Three strictly correlated dipoles in a row of two model atoms

On a continuous line, the density ρ is a sum of normalized peaks, with weights 1.9 for exp(−2|x|) and 1.1 for exp(−2|x − 6|). Pairs at distance d repel with w = 1/d³. V is the least mean repulsion of any plan, a joint distribution of the three positions with density ρ.

Bounds on the repulsion are rounded outwards (lower ones down, upper ones up), but the terms of a sum to the nearest. Gaps come from the printed numbers.

Let N(x) be the mean number to the left of x. For falling, convex w, Seidl's plan is optimal (Colombo, De Pascale and Di Marino): draw t uniformly from (0, 1), and put the dipoles where N(x) = t, t + 1 and t + 2. It keeps the count in every interval as steady as whole numbers allow. Here the dipoles' territories meet at x = 0.03 and 5.15.

To bound its energy, cut t into K equal slices. Since w is convex, a pair's mean repulsion in a slice is at least w at its mean distance (Jensen), and at most the chord of w there, drawn across all distances that the positions' ranges allow (w at the least, if they are unbounded). For K = 5, with the chords from unrounded positions:
t | ranges of the positions | mean positions | repulsion ≥ | ≤
0 to 0.2 | −∞ to −0.78, 0.03 to 0.15, 5.15 to 5.70 | −1.279, 0.087, 5.472 | 0.392 + 0.003 + 0.006 ≥ 0.40 | 1.93
0.2 to 0.4 | −0.78 to −0.43, 0.15 to 0.32, 5.70 to 5.95 | −0.586, 0.232, 5.835 | 1.827 + 0.004 + 0.006 ≥ 1.83 | 3.09
0.4 to 0.6 | −0.43 to −0.23, 0.32 to 0.58, 5.95 to 6.16 | −0.324, 0.438, 6.051 | 2.2601 + 0.0039 + 0.0057 ≥ 2.26 | 3.69
0.6 to 0.8 | −0.23 to −0.09, 0.58 to 1.13, 6.16 to 6.51 | −0.154, 0.802, 6.313 | 1.145 + 0.004 + 0.006 ≥ 1.15 | 2.17
0.8 to 1 | −0.09 to 0.03, 1.13 to 5.15, 6.51 to ∞ | −0.03, 3.14, 7.01 | 0.031 + 0.003 + 0.017 ≥ 0.05 | 0.79

Averaging over the slices, with the last upper bound standing for V in gap/V:
K | V ≥ | V ≤ | gap/V | time
1 | 0.36 | no bound | – | <0.01 s
2 | 0.56 | 18.00 | 1411% | 0.01 s
5 | 1.138 | 2.334 | 97% | 0.02 s
20 | 1.229 | 1.298 | 5.6% | 0.05 s
100 | 1.23579 | 1.23880 | 0.24% | 0.3 s
500 | 1.236136 | 1.236279 | 0.012% | 1 s

The dual certificate is the Kantorovich potential u, whose slope at x is the leftward force from the other dipoles when one is at x. With u(−∞) = 0, uncertified and from unrounded positions:
x | ρ | N(x) | the others | u′ | u
−2 | 0.035 | 0.017 | 0.0, 5.2 | 0.18 | 0.12
−1 | 0.26 | 0.129 | 0.1, 5.6 | 2.02 | 0.81
0 | 1.9 | 0.950 | 4.8, 7.2 | 0.01 | 6.22
1 | 0.26 | 1.771 | −0.1, 6.4 | −2.02 | 0.82
2 | 0.035 | 1.883 | 0.0, 6.8 | −0.17 | 0.13
3 | 0.0074 | 1.899 | 0.0, 6.8 | −0.02 | 0.06
4 | 0.021 | 1.910 | 0.0, 6.9 | 0.03 | 0.06
5 | 0.15 | 1.974 | 0.0, 7.5 | 0.07 | 0.13
6 | 1.1 | 2.450 | −0.4, 0.4 | −0.005 | 0.13
7 | 0.15 | 2.926 | 0.0, 4.5 | −0.07 | 0.12
8 | 0.020 | 2.990 | 0.0, 5.1 | −0.04 | 0.04

Moving the peaks, with their shapes fixed (K = 200):
centres | V ≥ | V ≤
0, 3 | 1.35343 | 1.35421
0, 4.5 | 1.25355 | 1.25433
0, 9 | 1.22859 | 1.22946
0, 12 | 1.22692 | 1.22781